Seven quantum particles joined as a network of 13 bonds: bounds from springs

Seven distinguishable particles of mass 1 move in the three-dimensional continuum at zero total momentum. They are bonded along 16, 24, 25, 26, 27, 34, 35, 36, 37, 45, 47, 57, 67, and H = Σpᵢ²/2mᵢ + Σ_bonds v(r), with ħ = 1. Bound the ground-state energy E for v = −1/r and v = r.

Bounds are rounded outwards (lower ones down, upper ones up), and the constants in their formulas in the safe direction. Percentages come from the printed numbers.

If the kinetic energy is at least Σap², with each p conjugate to its bond, then E is at least the sum of the lowest levels e(a) of ap² + v. The naive split divides each particle's 1/2m equally among its bonds. Any springs kr²/2 on the bonds give a split that wastes nothing: if their ground state has ⟨r²⟩ = (3/2)D on a bond, then a = kD²/2 and p = Σₗ⟨rₗ·r⟩pₗ/⟨r²⟩ (optimized Hall–Post). In the tables D, a and e are rounded down in turn, and sums count each bond of a row. For k = 1 the normal modes' z = ω² solve (z − 4)(z − 5)(z − 6)(z³ − 11z² + 33z − 21) = 0, and are 0.867, 3.86, 4, 5, 6, 6.27, so Σω = ΣD ≈ 12.09.
bonds | naive a | D | a
16 | 1/2 + 1/8 = 5/8 | 1.302341 | 0.848046
24, 25, 34, 35 | 1/8 + 1/8 = 1/4 | 0.909552 | 0.413642
26, 36 | 1/8 + 1/8 = 1/4 | 0.948288 | 0.449625
27, 37 | 1/8 + 1/10 = 9/40 | 0.862372 | 0.371842
45 | 1/8 + 1/8 = 1/4 | 0.894427 | 0.399999
47, 57 | 1/8 + 1/10 = 9/40 | 0.863677 | 0.372968
67 | 1/8 + 1/10 = 9/40 | 0.902412 | 0.407173

For v = −1/r, scaling gives e(a) = −0.25/a. The best springs obey k ∝ 1/D^(3/2), solved by iteration (0.07 s) and rounded.
bond | naive e | e at k = 1 | tuned k | D | a | e
16 | −0.4000 | −0.2948 | 0.15 | 3.1499 | 0.7441 | −0.3360
24 (×4) | −1.0000 | −0.6044 | 0.89 | 0.9580 | 0.4084 | −0.6122
26 (×2) | −1.0000 | −0.5561 | 0.74 | 1.0816 | 0.4328 | −0.5777
27 (×2) | −1.1112 | −0.6724 | 0.98 | 0.8980 | 0.3951 | −0.6328
45 | −1.0000 | −0.6251 | 0.93 | 0.9284 | 0.4007 | −0.6240
47 (×2) | −1.1112 | −0.6703 | 1 | 0.8846 | 0.3912 | −0.6391
67 | −1.1112 | −0.6140 | 0.82 | 1.0105 | 0.4186 | −0.5973
Summing over bonds gives E ≥ −12.9560 (naive), −7.7491 (k = 1) and −7.7053 (tuned k). Parabolas α + 0.182 kr²/2 that touch v lie above it, so envelope theory gives Σα + (3/2)Σω ≤ −10.2743 + 16.0587 × √0.182, and E ≤ −3.4234. A Gaussian with variances sD has ⟨H⟩ ≤ 4.0147/s − 10.246/√s, so E ≤ −6.5372 at s = 0.614. Write it as exp(−ρ²/4s). Any function of this hyperradius ρ sees at most −0.89216∇² − 41.628/ρ in 18 dimensions, the operator that reproduces those terms, so E ≤ −6.7209.
Thus −7.7053 ≤ E ≤ −6.7209. Relative to the best upper bound, the three splits fall short by 93%, 15% and 15%, and the envelope misses by 49%. Tuning the springs closes 4% of the gap left at k = 1.

For v = r, scaling gives e(a) ≥ 2.3381 a^(1/3). The best springs obey k ∝ 1/√D, solved by iteration (0.06 s) and rounded.
bond | naive e | e at k = 1 | tuned k | D | a | e
16 | 1.999 | 2.21310 | 0.77 | 1.471823 | 0.834011 | 2.20083
24 (×4) | 1.472 | 1.74209 | 0.97 | 0.920886 | 0.411295 | 1.73879
26 (×2) | 1.472 | 1.79121 | 0.95 | 0.970484 | 0.447373 | 1.78821
27 (×2) | 1.422 | 1.68131 | 1 | 0.868814 | 0.377418 | 1.68967
45 | 1.472 | 1.72272 | 0.98 | 0.903507 | 0.399999 | 1.72272
47 (×2) | 1.422 | 1.68301 | 1 | 0.868372 | 0.377034 | 1.68910
67 | 1.422 | 1.73296 | 0.97 | 0.919147 | 0.409743 | 1.73660
Summing over bonds gives E ≥ 19.413 (naive), 22.94820 (k = 1) and 22.94927 (tuned k). Parabolas α + 0.838 kr²/2 that touch v lie above it, so envelope theory gives Σα + (3/2)Σω ≤ 8.103 + 17.703 × √0.838, and E ≤ 24.309. A Gaussian with variances sD has ⟨H⟩ ≤ 4.42562/s + 20.2011 √s, so E ≤ 23.015 at s = 0.577. Functions of its hyperradius see at most −0.983472∇² + 4.82801 ρ in 18 dimensions, so E ≤ 23.001.
Thus 22.94927 ≤ E ≤ 23.001. Relative to the best upper bound, the three splits fall short by 16%, 0.23% and 0.22%, and the envelope misses by 5.7%. Tuning the springs closes 2% of the gap left at k = 1.